Supersymmetric fermions on a graph of seven sites and twelve bonds

Spinless fermions may not occupy both ends of a bond, and the bonds are 1–2, 1–3, 1–4, 2–3, 2–4, 2–5, 3–4, 3–5, 4–6, 5–6, 5–7, 6–7. Pᵢ projects on the states with all neighbours of i empty, and H = Σᵢ λᵢ²Pᵢ + Σ λᵢλⱼ(Pᵢc†ᵢcⱼPⱼ + h.c.), the second sum over bonds. Find the lowest eigenvalue E₀, and the particle numbers N at which it occurs, for
  (a) λ = (1, 1, 1, 1, 2, 3, 3)
  (b) λ = (2, 3, 3, 1, 1, 1, 3)
  (c) λ = (1, 1, 1, 1, 1, 1, 1)
  (d) λ = (2, 1, 1, 2, 1, 2, 2)

(a) Q = Σ λᵢcᵢPᵢ has Q² = 0 and QQ† + Q†Q = H. So H ≥ 0, and Q pairs every state of positive energy with one of the other parity. Counting configurations by N gives Witten's index 1 − 7 + 9 = 3, so E₀ = 0. With kets listing the occupied sites, created in ascending order, Q|i⟩ = λᵢ|∅⟩ and
  Q|15⟩ = −2|1⟩ + |5⟩; Q|16⟩ = −3|1⟩ + |6⟩; Q|17⟩ = −3|1⟩ + |7⟩; Q|26⟩ = −3|2⟩ + |6⟩; Q|27⟩ = −3|2⟩ + |7⟩; Q|36⟩ = −3|3⟩ + |6⟩; Q|37⟩ = −3|3⟩ + |7⟩; Q|45⟩ = −2|4⟩ + |5⟩; Q|47⟩ = −3|4⟩ + |7⟩
On N = 1 to 2, Q has the ranks 1, 6, whatever the λ, as rescaling each ket by the product of its λᵢ shows. A sector has as many zero-energy states as configurations, minus the ranks of Q into it and out of it. At N = 2 the number of zero-energy states is 9 − 6 = 3, such as |16⟩ − |17⟩ − |26⟩ + |27⟩. On that state Q gives the coefficients −3 + 3 on |1⟩, 3 − 3 on |2⟩, 1 − 1 on |6⟩, −1 + 1 on |7⟩, and Q† finds no free site. All these sums vanish. So E₀ = 0, and it occurs only at N = 2.

(b) Now
  Q|15⟩ = −|1⟩ + 2|5⟩; Q|16⟩ = −|1⟩ + 2|6⟩; Q|17⟩ = −3|1⟩ + 2|7⟩; Q|26⟩ = −|2⟩ + 3|6⟩; Q|27⟩ = −3|2⟩ + 3|7⟩; Q|36⟩ = −|3⟩ + 3|6⟩; Q|37⟩ = −3|3⟩ + 3|7⟩; Q|45⟩ = −|4⟩ + |5⟩; Q|47⟩ = −3|4⟩ + |7⟩
On N = 1 to 2, Q has the ranks 1, 6. At N = 2 the number of zero-energy states is 9 − 6 = 3, such as 3|15⟩ − |17⟩ − 6|45⟩ + 2|47⟩. On that state Q gives the coefficients −3 + 3 on |1⟩, 6 − 6 on |4⟩, 6 − 6 on |5⟩, −2 + 2 on |7⟩, and Q† finds no free site. All these sums vanish. So E₀ = 0, and it occurs only at N = 2.

(c) Now
  Q|15⟩ = −|1⟩ + |5⟩; Q|16⟩ = −|1⟩ + |6⟩; Q|17⟩ = −|1⟩ + |7⟩; Q|26⟩ = −|2⟩ + |6⟩; Q|27⟩ = −|2⟩ + |7⟩; Q|36⟩ = −|3⟩ + |6⟩; Q|37⟩ = −|3⟩ + |7⟩; Q|45⟩ = −|4⟩ + |5⟩; Q|47⟩ = −|4⟩ + |7⟩
On N = 1 to 2, Q has the ranks 1, 6. At N = 2 the number of zero-energy states is 9 − 6 = 3, such as |16⟩ − |17⟩ − |26⟩ + |27⟩. On that state Q gives the coefficients −1 + 1 on |1⟩, 1 − 1 on |2⟩, 1 − 1 on |6⟩, −1 + 1 on |7⟩, and Q† finds no free site. All these sums vanish. So E₀ = 0, and it occurs only at N = 2.

(d) Now
  Q|15⟩ = −|1⟩ + 2|5⟩; Q|16⟩ = −2|1⟩ + 2|6⟩; Q|17⟩ = −2|1⟩ + 2|7⟩; Q|26⟩ = −2|2⟩ + |6⟩; Q|27⟩ = −2|2⟩ + |7⟩; Q|36⟩ = −2|3⟩ + |6⟩; Q|37⟩ = −2|3⟩ + |7⟩; Q|45⟩ = −|4⟩ + 2|5⟩; Q|47⟩ = −2|4⟩ + 2|7⟩
On N = 1 to 2, Q has the ranks 1, 6. At N = 2 the number of zero-energy states is 9 − 6 = 3, such as |16⟩ − |17⟩ − 2|26⟩ + 2|27⟩. On that state Q gives the coefficients −2 + 2 on |1⟩, 4 − 4 on |2⟩, 2 − 2 on |6⟩, −2 + 2 on |7⟩, and Q† finds no free site. All these sums vanish. So E₀ = 0, and it occurs only at N = 2.